A particle in a wavy disc with the harmonics 2 and 4

A hard wall follows (0.6ρ cos t, ρ sin t), with ρ = 1 + 0.2 cos 2t − 0.1 cos 4t. Bound the lowest eigenvalue λ of the continuum −∇² inside.

Bounds, including those on the sums u and v, are rounded outwards (lower ones down, upper ones up). Percentages come from the printed bounds.

The area is 0.615π, so Faber–Krahn gives λ ≥ 9.403. In polar coordinates, these two sums solve −∇²ψ = k²ψ exactly, for k = 3.07 and 3.32:

u = J₀(3.07r) − 0.41 J₂(3.07r) cos 2θ − 1.5 J₄(3.07r) cos 4θ + 7.4 J₆(3.07r) cos 6θ
v = J₀(3.32r) − 0.13 J₂(3.32r) cos 2θ − 1.6 J₄(3.32r) cos 4θ + 3.7 J₆(3.32r) cos 6θ

Along the part of the wall that symmetry doesn't repeat, with each term rounded to three decimals and left out if that gives zero:

t | r, θ | u on the wall | v on the wall
0° | 0.660, 0.0° | 0.209 − 0.147 − 0.053 + 0.010 = 0.019 | 0.115 − 0.051 − 0.075 + 0.007 = −0.004
7.5° | 0.674, 12.4° | 0.184 − 0.137 − 0.037 + 0.003 = 0.013 | 0.090 − 0.047 − 0.053 + 0.002 = −0.008
15° | 0.713, 24.1° | 0.117 − 0.107 + 0.008 − 0.012 = 0.006 | 0.020 − 0.037 + 0.011 − 0.009 = −0.015
22.5° | 0.769, 34.6° | 0.023 − 0.062 + 0.068 − 0.020 = 0.009 | −0.074 − 0.021 + 0.095 − 0.016 = −0.016
30° | 0.829, 43.9° | −0.071 − 0.007 + 0.117 − 0.004 = 0.035 | −0.166 − 0.002 + 0.161 − 0.003 = −0.010
37.5° | 0.880, 52.0° | −0.143 + 0.046 + 0.126 + 0.032 = 0.061 | −0.232 + 0.015 + 0.172 + 0.024 = −0.021
45° | 0.907, 59.0° | −0.179 + 0.092 + 0.088 + 0.056 = 0.057 | −0.264 + 0.030 + 0.119 + 0.043 = −0.072
52.5° | 0.904, 65.3° | −0.175 + 0.127 + 0.024 + 0.047 = 0.023 | −0.260 + 0.041 + 0.033 + 0.036 = −0.150
60° | 0.871, 70.9° | −0.130 + 0.150 − 0.032 + 0.019 = 0.007 | −0.221 + 0.049 − 0.044 + 0.014 = −0.202
67.5° | 0.817, 76.0° | −0.053 + 0.162 − 0.063 − 0.003 = 0.043 | −0.148 + 0.054 − 0.087 − 0.003 = −0.184
75° | 0.760, 80.9° | 0.038 + 0.163 − 0.070 − 0.012 = 0.119 | −0.060 + 0.055 − 0.098 − 0.009 = −0.112
82.5° | 0.716, 85.5° | 0.111 + 0.160 − 0.068 − 0.014 = 0.189 | 0.014 + 0.055 − 0.095 − 0.011 = −0.037
90° | 0.700, 90.0° | 0.139 + 0.158 − 0.066 − 0.013 = 0.218 | 0.043 + 0.054 − 0.092 − 0.010 = −0.005

A fine grid with a bound on the second derivative proves u ≥ 0.0040 and v ≤ −0.0034 on the whole wall. As v(0) = 1, a nodal domain of v lies inside, so λ ≤ 3.32² = 11.0224. If u were negative somewhere inside, that nodal domain would have the level 3.07², and so by Faber–Krahn an area of at least 0.6136π. For r ≤ 0.1, |Jₘ(x)| ≤ (x/2)ᵐ/m! gives u ≥ J₀(0.307) − 0.005 > 0. The remaining area 0.605π is too small. So u is positive, and by Barta λ ≥ 3.07² = 9.4249. Linear programs for the coefficients, which must leave a margin for the gaps in the grid, give:

highest order | lower | upper | gap/upper | time
0 | 6.9 | 13.3 | 48% | 0.1 s
2 | 8.2 | 12.6 | 35% | 0.2 s
4 | 9.3 | 11.1 | 16% | 0.2 s
8 | 9.7 | 10.8 | 10% | 0.3 s
14 | 9.96 | 10.56 | 5.7% | 0.6 s
22 | 10.08 | 10.44 | 3.4% | 0.7 s
34 | 10.14 | 10.39 | 2.4% | 0.9 s

The best lower bound, 10.14, beats Faber–Krahn by 7.8%.